Raising a lower bound with many small moment matrices: 6 electrons in 6 orbitals of Sc(NH₂)(CH₃)⁺ with its N–H4 bond stretched to 1.15 Å

Sc(NH₂)(CH₃)⁺, bent to 120°, with its N–H4 bond stretched from 1.02 to 1.15 Å. Bond lengths in Å: Sc–N 1.90. We keep 6 electrons in 6 localized RHF/def2-SVP orbitals, and freeze the other 32. Filled in the mean field: 1 = σ(Sc–N), 2 = σ(N–H4), 3 = p(N). Empty: 4 = sd(Sc), 5 = σ*(Sc–N), 6 = σ*(N–H4).

Let a_p and b_p remove an up and a down electron from orbital p, and E_pq = a_p†a_q + b_p†b_q. Then H = Σ h_pq E_pq + ½ Σ (pq|rs) (E_pq E_rs − δ_qr E_ps) is defined by these rounded integrals, with h_pq = h_qp and (pq|rs) = (qp|rs) = (rs|pq). Any others are set to zero. That can drop small repulsion integrals, apart from their mean field, which we add to h. With that and the rounding, this H is only a model of the active space. Energies are in millihartree.
h11 = −3550, h22 = −3408, h33 = −3115, h44 = −1605, h55 = −1834, h66 = −2563, h12 = −228, h13 = 90, h14 = 59, h15 = 467, h16 = −31, h23 = 35, h24 = 9, h25 = −49, h26 = −516, h34 = 84, h36 = −1, h45 = 103, h46 = 18
(11|11) = 715, (11|22) = 471, (11|33) = 548, (11|44) = 284, (11|55) = 399, (11|66) = 452, (22|22) = 689, (22|33) = 485, (22|44) = 207, (22|55) = 267, (22|66) = 635, (33|33) = 565, (33|44) = 243, (33|55) = 319, (33|66) = 455, (44|44) = 350, (44|55) = 360, (44|66) = 196, (55|55) = 470, (55|66) = 255, (66|66) = 649
(12|12) = 30, (13|13) = 70, (14|14) = 4, (15|15) = 75, (16|16) = 28, (23|23) = 33, (25|25) = 9, (26|26) = 167, (34|34) = 5, (35|35) = 8, (36|36) = 19, (45|45) = 28, (56|56) = 7
(11|12) = 12, (11|13) = −5, (11|14) = −22, (11|15) = −120, (11|16) = −13, (11|23) = 6, (11|26) = 135, (11|34) = −11, (11|36) = 8, (11|45) = −31, (11|56) = 11, (22|12) = 43, (22|14) = −7, (22|15) = −90, (22|16) = 33, (22|23) = −5, (22|24) = −9, (22|25) = 21, (22|26) = 48, (22|34) = −21, (22|36) = −6, (22|45) = −11, (33|12) = 16, (33|13) = −27, (33|14) = −11, (33|15) = −95, (33|23) = −10, (33|25) = 10, (33|26) = 123, (33|34) = −21, (33|45) = −19, (33|56) = 11, (44|12) = −4, (44|13) = −7, (44|14) = −12, (44|15) = 39, (44|16) = −7, (44|24) = 5, (44|25) = −17, (44|26) = 23, (44|34) = 12, (44|45) = −49, (55|12) = −6, (55|13) = −8, (55|14) = −23, (55|15) = 30, (55|16) = −10, (55|24) = 7, (55|25) = −21, (55|26) = 54, (55|34) = 11, (55|45) = −66, (55|56) = 8, (66|12) = 29, (66|14) = −7, (66|15) = −90, (66|16) = 27, (66|24) = −9, (66|25) = 21, (66|26) = 4, (66|34) = −19, (66|36) = −4, (66|45) = −9, (66|46) = 4
(12|13) = 4, (12|15) = −8, (12|16) = 26, (12|25) = −7, (12|26) = 11, (12|56) = −10, (13|16) = 5, (13|23) = 21, (13|35) = −16, (13|36) = 12, (13|45) = 5, (14|26) = −6, (14|45) = 8, (15|25) = −11, (15|26) = −42, (15|34) = 12, (15|45) = −18, (15|56) = −4, (16|25) = −6, (16|26) = −4, (16|56) = −11, (23|36) = 20, (25|45) = 6, (25|56) = 5, (26|34) = −7, (26|46) = −5, (26|56) = 11, (34|45) = −4

E₀ is the lowest energy of this finite-basis H for 6 electrons with total spin 0. ⟨H⟩ is linear in the moments γ_pq = ⟨E_pq⟩ and Γ(pq|rs) = ⟨E_pq E_rs⟩ − δ_qr γ_ps, the spin-free one- and two-electron reduced density matrices (RDMs). As H is real, we can take the state to be real, with γ_pq = γ_qp and Γ(pq|rs) = Γ(rs|pq) = Γ(qp|sr). Minimizing ⟨H⟩ over all values of the moments that meet a chosen set of necessary conditions is a semidefinite program, and gives a lower bound (the variational 2-RDM method, or bootstrap).

Our operators are the excitations E_pq, the triplet excitations M_pq = √6 b_p†a_q, the singlet pairs S_pq = b_q a_p + b_p a_q, the triplet pairs T_pq = √6 a_q a_p, the hole pairs S† and T†, and c_p = √2 a_p and c†. The square roots only clear fractions. Averaging a state over all directions of its spin leaves γ and Γ unchanged, so we always do so, for trial states too. Then γ and Γ determine the averages of our operators' products. Normal ordering gives
⟨S_pq†S_rs⟩ = Γ(pr|qs) + Γ(ps|qr)
⟨T_pq†T_rs⟩ = Γ(pr|qs) − Γ(ps|qr)
For holes, add 2δ_pq w_rs + 2δ_rs w_pq − δ_ps w_rq − δ_rq w_ps to each Γ(pq|rs), where w = δ − γ.

The N-representability conditions that we impose are:
- Sum rules, two for the number of electrons and one for the total spin: Σ γ_pp = 6, Σ_r Γ(pq|rr) = 5γ_pq and Σ_r Γ(pr|rq) = −γ_pq.
- Box bounds: 0 ≤ γ_pp ≤ 2, 0 ≤ Γ(pp|qq) ≤ 4, and any other γ is within ±1 and Γ within ±2.
- ⟨A†A⟩ ≥ 0 for each single operator A above.
- The square O†O has ⟨O†O⟩ ≥ 0 for every real combination O of the operators in a chosen basis, so that their moment matrix ⟨A†B⟩ is positive semidefinite. It has a block for each type of operator, and the constant 1 counts as type E. Complete blocks give the P (S, T), Q (S†, T†) and G (E, M) conditions.

This H is small enough to diagonalize, so we do that first. To make a trial state, we take the main kets of the exact lowest state, and optimize and round their amplitudes. This trial state, which we don't normalize, gives an upper bound. In its kets, pq creates the singlet pair a_p†b_q† + a_q†b_p†, and pp creates a_p†b_p†.
ψ = 200|11 22 33⟩ − 22|11 33 66⟩ − 10|22 33 55⟩ + 4|11 22 34⟩ + 4|15 26 33⟩ − 3|12 33 66⟩ + 3|15 22 33⟩ − 3|22 33 66⟩ − 2|11 22 66⟩ − 2|12 33 55⟩ − 2|15 22 34⟩ + |11 26 34⟩ − |11 33 55⟩ − |12 33 56⟩ − |26 33 55⟩ + |33 55 66⟩
Its energy is U ≈ −12454.333, and its correlation energy, counted from its first ket, is 27. The orbitals hold 1.99, 1.97, 2.00, 0.00, 0.01 and 0.03 electrons. By the gap we mean U minus the lower bound, and by a gain or loss a rise or fall of the lower bound. We also solve with complete blocks beforehand, and use that bound and E₀ to judge our progress and decide when to stop.

We start with these operators in the basis:
Complete blocks: E, M
The bound is then −12460.27.

Small matrices are cheaper than large ones, so instead of enlarging that basis we now choose small sets of operators of one type, and require each set's own moment matrix to be positive semidefinite. Sets may overlap. A step can start a new set, extend one, or merge two, and its cost is the number of new entries below the diagonal. At each step we look for moves that would rule out the current minimizer, and shortlist them by cheap estimates that use ψ. We try each candidate by solving again, and keep the one that gains most for its cost. Those that we show or work through are picked afterwards: the best of each sort of move, and a random sample of the others. Choices are made before rounding, and ties or very near ties are broken arbitrarily. Gains, losses and computed bounds follow from the rounded gaps, so a very small gain or loss shows as zero. Moments, matrix entries, weights and other diagnostics are each rounded from unrounded values, so they can disagree in the last digits, or show as zero when small. Numbers are computed in floating point unless they are called proved. Proved bounds are rounded outwards, and the windows between them come from the printed numbers, as do percentages. By the minimizer we mean the optimal moments, taken near their analytic centre if they aren't unique.

The dual solution is a certificate: it writes ⟨H⟩ as the bound plus nonnegative terms, such as weighted squares. A term's slack is its value in ψ, so the slacks add up to the gap and show where the bound, or ψ, falls short. In a tight certificate, an operator's square can therefore have a large weight only if the operator nearly annihilates ψ. A certificate's split into squares isn't unique, so squares that we quote in different places can come from different splits.

Step 1. The gap is 5.94. We try 18 candidates, and show 5.
Terms with most slack, taking at most one from each block: the square of E66 + 0.97 E22 + 0.67 E26 − 3.16 + … with weight 189 has 0.9; the square of M36 + 0.36 M16 + 0.28 M26 − 0.21 M65 + … with weight 27 has 0.8.
candidate | a violated O | ⟨O†O⟩ | in ψ | cost | gain
start {S44, S55} | S44 + 0.4 S55 | −0.0063 | 0.0018 | 1 | 0.04
start {S11†, S26†, S33†} | S33† + 0.6 S11† + 0.6 S26† | −0.011 | 0.0067 | 3 | 0.06
start {S11†, S55†} | S11† + 0.07 S55† | −0.0025 | 0.0027 | 1 | 0.04
start {S22†, S33†, S66†} | S33† + 0.9 S22† + 0.2 S66† | −0.10 | 0.033 | 3 | 1.04
start {S33†, S66†} | S33† + 0.1 S66† | −0.014 | 0.032 | 1 | 0.40
We start {S33†, S66†}.

Step 2. The gap is 5.54. We try 19 candidates, and show 5.
Slack in each block or other part of the certificate, leaving out any that rounds to zero: E 2.9, M 2.3, S† 0.3.
The minimizer has Γ(15|44) = −0.0038 (−0.0008 in ψ; coefficient 78 in ⟨H⟩, counting every term with this moment) and Γ(45|54) = 0.0008 (−0.0002 in ψ; coefficient 28 in ⟨H⟩). For A = T45 and B = T14,
⟨A†A⟩ = Γ(44|55) − Γ(45|54) = 0
⟨A†B⟩ = Γ(14|45) − Γ(15|44) = 0.0057, ⟨B†B⟩ = Γ(11|44) − Γ(14|41) = 0.026
So O = A − 0.2B has ⟨O†O⟩ = −0.0012, against 0.00025 in ψ.
candidate | a violated O | ⟨O†O⟩ | in ψ | cost | gain
add S11† to {S33†, S66†} | S11† + S33† + 0.1 S66† | −0.046 | 0.032 | 2 | 0.51
add S22† to {S33†, S66†} | S22† + S33† + 0.2 S66† | −0.089 | 0.026 | 2 | 0.64
start {S11†, S22†, S66†} | S22† + 0.9 S11† + 0.2 S66† | −0.045 | 0.033 | 3 | 0.63
start {S15†, S26†} | S26† − 0.8 S15† | −0.0025 | 0.0059 | 1 | 0.02
start {T14, T45} | T45 − 0.2 T14 | −0.0012 | 0.00025 | 1 | 0.02
We add S22† to {S33†, S66†}.

Step 3. The gap is 4.90. We try 19 candidates, and show 6.
The minimizer has Γ(24|54) = −0.0023 (0.0000 in ψ; coefficient 0 in ⟨H⟩), Γ(22|55) = 0.017, Γ(25|52) = −0.009 and Γ(44|44) = 0. For O = S44 + 0.5 S25,
⟨O†O⟩ = 2Γ(44|44) + 0.25[Γ(22|55) + Γ(25|52)] + 2Γ(24|54) = 0.0000 + 0.0020 − 0.0046 = −0.0026, against 0.0016 in ψ.
candidate | a violated O | ⟨O†O⟩ | in ψ | cost | gain
add S11† to {S22†, S33†, S66†} | S11† + S22† + 0.2 S66† | −0.046 | 0.035 | 3 | 0.83
start {S11, S22, S66} | S66 + 0.1 S22 + 0.06 S11 | −0.013 | 0.011 | 3 | 0.60
start {S22, S33, S66} | S66 + 0.1 S22 + 0.04 S33 | −0.0039 | 0.0068 | 3 | 0.12
start {S25, S44} | S44 + 0.5 S25 | −0.0026 | 0.0016 | 1 | 0.00
start {S11†, S55†, S66†} | S11† + 0.07 S55† + 0.06 S66† | −0.017 | 0.010 | 3 | 0.94
start {T13, T35, T45} | T45 + 0.1 T35 − 0.02 T13 | −0.0023 | 0.0010 | 3 | 0.07
We start {S11†, S55†, S66†}.

Step 4. The gap is 3.96. We try 19 candidates, and show 7.
Terms with most slack: the square of E22 + 0.96 E66 + 0.63 E16 − 2.47 + … with weight 129 has 0.7; the square of S11† + 0.06 S55† + 0.04 S66† with weight 117 has 0.35.
The minimizer has Γ(45|45) = −0.0041 (0.000 in ψ; coefficient 28 in ⟨H⟩), Γ(34|44) = −0.0020 (0.0000 in ψ; coefficient 24 in ⟨H⟩), Γ(33|44) = 0.008, Γ(34|43) = 0.006, Γ(35|45) = −0.001, Γ(44|44) = 0 and Γ(55|55) = 0.008. For O = S44 + 0.4 S55 + 0.3 S34,
⟨O†O⟩ = 2Γ(44|44) + 0.32Γ(55|55) + 0.09[Γ(33|44) + Γ(34|43)] + 1.6Γ(45|45) + 1.2Γ(34|44) + 0.48Γ(35|45) = 0.0000 + 0.0026 + 0.0013 − 0.0066 − 0.0024 − 0.0005 = −0.0056, against 0.0020 in ψ.
candidate | a violated O | ⟨O†O⟩ | in ψ | cost | gain
merge {S22†, S33†, S66†} and {S11†, S55†, S66†} | S22† + 0.9 S11† + 0.1 S55† + 0.1 S66† | −0.037 | 0.012 | 4 | 1.15
add S11† to {S22†, S33†, S66†} | S33† + 0.7 S11† + 0.1 S66† | −0.012 | 0.030 | 3 | 0.35
add S22† to {S11†, S55†, S66†} | S22† + 0.9 S11† + 0.1 S55† + 0.1 S66† | −0.037 | 0.012 | 3 | 0.76
add S33† to {S11†, S55†, S66†} | S11† + S33† + 0.1 S55† + 0.1 S66† | −0.039 | 0.033 | 3 | 0.42
start {S33, S44} | S44 + 0.02 S33 | −0.0018 | 0.0016 | 1 | 0.03
start {S34, S44, S55} | S44 + 0.4 S55 + 0.3 S34 | −0.0056 | 0.0020 | 3 | 0.05
start {T13, T45} | T45 − 0.02 T13 | −0.0023 | 0.00062 | 1 | 0.08
We merge {S22†, S33†, S66†} and {S11†, S55†, S66†}.

Step 5. The gap is 2.810. We try 19 candidates, and show 5.
Slack by part: single operators 0.01, E 1.59, M 0.93, S† 0.28.
Terms with most slack: the square of E22 + 0.98 E66 + 0.48 E12 − 2.73 + … with weight 315 has 0.6; the square of S11† + 0.68 S33† + 0.56 S22† + 0.12 S66† + … with weight 47 has 0.27; the square of M11 + 0.94 M22 + 0.62 M15 − 0.59 M16 + … with weight 21 has 0.24.
The minimizer has Γ(45|45) = −0.0054 (0.000 in ψ; coefficient 28 in ⟨H⟩), Γ(11|11) = 1.98, Γ(14|14) = −0.01, Γ(15|15) = −0.11, Γ(44|44) = 0 and Γ(55|55) = 0.007. For O = S44 + 0.9 S55 + 0.05 S11,
⟨O†O⟩ = 2Γ(44|44) + 1.62Γ(55|55) + 0.005Γ(11|11) + 3.6Γ(45|45) + 0.2Γ(14|14) + 0.18Γ(15|15) = 0.000 + 0.011 + 0.010 − 0.019 − 0.002 − 0.020 = −0.020, against 0.0010 in ψ.
candidate | a violated O | ⟨O†O⟩ | in ψ | cost | gain
add S26† to {S11†, S22†, S33†, S55†, S66†} | S11† + 0.7 S26† + 0.05 S55† + 0.03 S66† | −0.0074 | 0.0033 | 5 | 0.148
start {S11, S44, S55} | S44 + 0.9 S55 + 0.05 S11 | −0.020 | 0.0010 | 3 | 0.119
start {S44, S55} | S44 + 0.5 S55 | −0.0073 | 0.0027 | 1 | 0.071
start {T14, T45} | T45 − 0.2 T14 | −0.0010 | 0.00025 | 1 | 0.021
start {T15†, T26†} | T15† − T26† | −0.0026 | 0.0025 | 1 | 0.010
We start {S44, S55}.

Step 6. The gap is 2.739. We try 18 candidates, and show 6.
candidate | a violated O | ⟨O†O⟩ | in ψ | cost | gain
add S33 to {S44, S55} | S44 + 0.3 S55 + 0.03 S33 | −0.0032 | 0.0046 | 2 | 0.067
start {S33, S44} | S44 + 0.03 S33 | −0.0013 | 0.0036 | 1 | 0.011
start {S11†, S26†, S55†} | S11† + 0.9 S26† + 0.05 S55† | −0.0064 | 0.0049 | 3 | 0.026
start {T13, T45} | T45 − 0.02 T13 | −0.0023 | 0.00062 | 1 | 0.047
start {T14, T45} | T45 − 0.2 T14 | −0.0010 | 0.00025 | 1 | 0.016
start {T15†, T25†, T26†} | T15† − 0.8 T26† + 0.1 T25† | −0.0039 | 0.0013 | 3 | 0.037
We start {T13, T45}.

Step 7. The gap is 2.692. We try 19 candidates, and show 8.
The minimizer has Γ(12|56) = 0.006 (0.001 in ψ; coefficient −20 in ⟨H⟩). For A = T15, B = T26 and C = T25,
⟨A†A⟩ = Γ(11|55) − Γ(15|51) = 0.0022
⟨A†B⟩ = Γ(12|56) − Γ(16|52) = 0.0052, ⟨B†B⟩ = Γ(22|66) − Γ(26|62) = 0.005
⟨A†C⟩ = Γ(12|55) − Γ(15|52) = 0.0056, ⟨B†C⟩ = Γ(22|56) − Γ(25|62) = 0.001, ⟨C†C⟩ = Γ(22|55) − Γ(25|52) = 0.022
So O = A − 0.6B − 0.2C has ⟨O†O⟩ = −0.0034, against 0.0016 in ψ.
candidate | a violated O | ⟨O†O⟩ | in ψ | cost | gain
add S11 to {S44, S55} | S44 + 0.9 S55 + 0.06 S11 | −0.0075 | 0.0018 | 2 | 0.051
add S33 to {S44, S55} | S44 + 0.3 S55 + 0.03 S33 | −0.0030 | 0.0046 | 2 | 0.076
start {S22, S44, S66} | S44 + 0.9 S66 + 0.1 S22 | −0.0093 | 0.0025 | 3 | 0.002
start {S11†, S15†, S26†} | S26† − 0.7 S15† + 0.6 S11† | −0.0093 | 0.0061 | 3 | 0.103
start {S11†, S26†, S55†} | S11† + 0.9 S26† + 0.05 S55† | −0.0064 | 0.0049 | 3 | 0.027
start {S15†, S26†, S33†} | S26† + 0.7 S33† − 0.6 S15† | −0.0066 | 0.0049 | 3 | 0.032
start {T15, T25, T26} | T15 − 0.6 T26 − 0.2 T25 | −0.0034 | 0.0016 | 3 | 0.023
start {T15†, T16†, T26†} | T26† − 0.7 T15† + 0.2 T16† | −0.0045 | 0.0017 | 3 | 0.049
We add S33 to {S44, S55}.

Step 8. The gap is 2.616. We try 18 candidates, and show 6.
candidate | a violated O | ⟨O†O⟩ | in ψ | cost | gain
add S26† to {S11†, S22†, S33†, S55†, S66†} | S11† + 0.7 S26† + 0.05 S55† + 0.03 S66† | −0.0074 | 0.0033 | 5 | 0.138
add S34† to {S11†, S22†, S33†, S55†, S66†} | S33† − 0.4 S34† − 0.3 S22† | −0.0016 | 0.0025 | 5 | 0.031
add S44† to {S11†, S22†, S33†, S55†, S66†} | S33† + 0.03 S66† + 0.02 S44† | −0.0011 | 0.0032 | 5 | 0.041
start {T15, T16, T26} | T15 − 0.9 T26 + 0.1 T16 | −0.0042 | 0.0017 | 3 | 0.027
start {T15, T26} | T15 − 0.8 T26 | −0.0030 | 0.0021 | 1 | 0.016
start {T15†, T26†} | T26† − 0.9 T15† | −0.0049 | 0.0021 | 1 | 0.037
We start {T15†, T26†}.

Step 9. The gap is 2.579. We try 19 candidates, and show 5.
candidate | a violated O | ⟨O†O⟩ | in ψ | cost | gain
add S26† to {S11†, S22†, S33†, S55†, S66†} | S11† + 0.9 S26† + 0.05 S55† | −0.0073 | 0.0049 | 5 | 0.157
start {S11†, S15†, S26†} | S26† − 0.7 S15† + 0.6 S11† | −0.0084 | 0.0061 | 3 | 0.075
start {S12†, S33†} | S33† + 0.9 S12† | −0.0022 | 0.0019 | 1 | 0.007
start {S12†, S33†, S66†} | S33† + 0.6 S12† + 0.02 S66† | −0.0032 | 0.0022 | 3 | 0.033
start {S15†, S26†, S33†} | S26† + 0.9 S33† − 0.6 S15† | −0.0076 | 0.0051 | 3 | 0.023
We add S26† to {S11†, S22†, S33†, S55†, S66†}.

Step 10. The gap is 2.422. We try 19 candidates, and show 7.
candidate | a violated O | ⟨O†O⟩ | in ψ | cost | gain
add S11 to {S33, S44, S55} | S44 + S55 + 0.06 S11 | −0.0039 | 0.0015 | 3 | 0.044
add S34 to {S33, S44, S55} | S44 + 0.5 S34 + 0.2 S55 | −0.0014 | 0.0011 | 3 | 0.030
add S44† to {S11†, S22†, S26†, S33†, S55†, S66†} | S33† + 0.03 S66† + 0.02 S44† | −0.0015 | 0.0032 | 6 | 0.065
start {S34, S44} | S44 + 0.5 S34 | −0.00088 | 0.00064 | 1 | 0.004
start {S35, S45} | S45 + 0.2 S35 | −0.00041 | 0.00041 | 1 | 0.006
start {S12†, S22†, S33†} | S33† + 0.7 S12† − 0.2 S22† | −0.0030 | 0.0032 | 3 | 0.020
start {S12†, S33†, S66†} | S33† + 0.6 S12† + 0.03 S66† | −0.0032 | 0.0041 | 3 | 0.033
We add S11 to {S33, S44, S55}.

Step 11. The gap is 2.378. We try 19 candidates, and show 5.
The minimizer has Γ(33|34) = 0.051 (0.039 in ψ; coefficient −42 in ⟨H⟩) and Γ(13|23) = −0.0028 (−0.0003 in ψ; coefficient 42 in ⟨H⟩). For A = S33†, B = S12† and C = S34†,
⟨A†A⟩ = 4 − 4γ33 + 2Γ(33|33) = 0.0047
⟨A†B⟩ = 2Γ(13|23) = −0.0057, ⟨B†B⟩ = 2 − γ11 − γ22 + Γ(11|22) + Γ(12|21) = 0.0045
⟨A†C⟩ = −2γ34 + 2Γ(33|34) = 0.0043, ⟨B†C⟩ = Γ(13|24) + Γ(14|23) = 0.0002, ⟨C†C⟩ = 2 − γ33 − γ44 + Γ(33|44) + Γ(34|43) = 0.009
So O = A + 0.9B − 0.4C has ⟨O†O⟩ = −0.0041, against 0.0023 in ψ.
candidate | a violated O | ⟨O†O⟩ | in ψ | cost | gain
add T25† to {T15†, T26†} | T15† − 0.7 T26† + 0.1 T25† | −0.0011 | 0.0012 | 2 | 0.025
start {S34, S44, S56} | S44 + 0.5 S34 + 0.4 S56 | −0.0027 | 0.00094 | 3 | 0.010
start {S35, S45} | S45 + 0.2 S35 | −0.00041 | 0.00041 | 1 | 0.007
start {S12†, S33†, S34†} | S33† + 0.9 S12† − 0.4 S34† | −0.0041 | 0.0023 | 3 | 0.020
start {S12†, S33†, S66†} | S33† + 0.6 S12† + 0.03 S66† | −0.0031 | 0.0041 | 3 | 0.032
We add T25† to {T15†, T26†}.

Step 12. The gap is 2.353. We try 19 candidates, and show 4.
candidate | a violated O | ⟨O†O⟩ | in ψ | cost | gain
add S34 to {S11, S33, S44, S55} | S44 + 0.5 S34 | −0.0011 | 0.00064 | 4 | 0.030
add T16† to {T15†, T25†, T26†} | T26† − 0.7 T15† + 0.5 T16† − 0.2 T25† | −0.0032 | 0.0013 | 3 | 0.063
start {S11, S22, S66} | S66 + 0.1 S22 + 0.03 S11 | −0.0023 | 0.0036 | 3 | 0.032
start {S13, S45} | S45 + 0.02 S13 | −0.00042 | 0.00021 | 1 | 0.009
We add T16† to {T15†, T25†, T26†}.

Step 13. The gap is 2.290. We try 19 candidates, and show 4.
The minimizer has Γ(25|65) = 0.0030 (−0.0001 in ψ; coefficient 10 in ⟨H⟩), Γ(11|11) = 1.98, Γ(12|16) = −0.001, Γ(15|15) = −0.105, Γ(22|66) = 0.0044, Γ(26|62) = 0.0012 and Γ(55|55) = 0.0064. For O = S55 − 0.7 S26 + 0.05 S11,
⟨O†O⟩ = 2Γ(55|55) + 0.49[Γ(22|66) + Γ(26|62)] + 0.005Γ(11|11) − 2.8Γ(25|65) + 0.2Γ(15|15) − 0.14Γ(12|16) = 0.0128 + 0.0027 + 0.0099 − 0.0084 − 0.0210 + 0.0001 = −0.0039, against 0.0041 in ψ.
candidate | a violated O | ⟨O†O⟩ | in ψ | cost | gain
add S26 to {S11, S33, S44, S55} | S55 − 0.7 S26 + 0.05 S11 | −0.0039 | 0.0041 | 4 | 0.004
add S15† to {S11†, S22†, S26†, S33†, S55†, S66†} | S11† + 0.8 S22† − 0.7 S15† + 0.6 S26† + 0.11 S66† + 0.06 S55† | −0.0044 | 0.0029 | 6 | 0.056
start {S11, S22, S66} | S66 + 0.1 S22 + 0.03 S11 | −0.0030 | 0.0036 | 3 | 0.059
start {S22, S55, S66} | S66 + 0.7 S55 + 0.1 S22 | −0.014 | 0.015 | 3 | 0.035
We start {S11, S22, S66}.

Steps 14 to 18, showing only what we keep:
step | gap | choice | cost | gain
14 | 2.231 | add S33 to {S11, S22, S66} | 3 | 0.194
15 | 2.037 | add S12 to {S11, S22, S33, S66} | 4 | 0.111
16 | 1.926 | add S55 to {S11, S12, S22, S33, S66} | 5 | 0.107
17 | 1.819 | start {S13, S45} | 1 | 0.018
18 | 1.801 | add S15† to {S11†, S22†, S26†, S33†, S55†, S66†} | 6 | 0.090

We stop here, because the gap meets our target of 1.746. We did try 23 more candidates, which would have gained up to 0.038, but we leave them out. We end with 6 sets and 50 entries, for which the bound is −12456.044 and the gap is 1.711:
set | loss if removed
S11, S33, S44, S55 | 0.128
S11, S12, S22, S33, S55, S66 | 0.515
S13, S45 | 0.021
S11†, S15†, S22†, S26†, S33†, S55†, S66† | 1.74
T13, T45 | 0.080
T15†, T16†, T25†, T26† | 0.299
Merging all the sets of each type would take 64 entries and leave a gap of 1.668.

Completing every block, which gives all of P, Q and G, would leave a gap of 1.272. Adding the T1 and T2 conditions as well, ⟨O†O + OO†⟩ ≥ 0 for every cubic O, would leave 0.496.

The sum-of-squares certificate for the conditions that we chose, rounded to rational numbers and verified in exact arithmetic, proves E₀ ≥ −12456.045. These are some of its main squares:
weight | operator | slack
401 | E26 + 0.23 E11 + 0.19 E33 − 1.08 + … | 0.32
248 | E15 − 0.42 E66 − 0.42 E22 + 1.7 + … | 0.20
180 | E22 + 0.94 E66 + 0.49 E12 − 2.27 + … | 0.23
94 | S66 + 0.11 S22 + 0.07 S55 + 0.03 S11 + … | 0.12
72 | M66 + 0.69 M22 + 0.47 M26 + 0.22 M55 + … | 0.09
70 | M15 + 0.35 M11 − 0.21 M26 − 0.12 M14 + … | 0.05
Since E26 puts an electron into the nearly full σ(N–H4), it nearly annihilates ψ, and its square averages to only 0.028 there.
The sum E22 + E66 counts the electrons in σ(N–H4) and σ*(N–H4) together, and that number fluctuates much less than its parts: its variance is 0.0020 in ψ, against 0.052 for E66 alone.
The sum E22 + E66 counts the electrons in σ(N–H4) and σ*(N–H4) together, and that number fluctuates much less than its parts: its variance is 0.0020 in ψ, against 0.050 for E22 alone.

With the trial state, we have proved −12456.045 ≤ E₀ ≤ −12454.332, a window of 1.713, or 6.3% of ψ's correlation energy. Our earlier diagonalization gave E₀ ≈ −12454.816, so the lower bound is off by 1.229 and the upper by 0.484.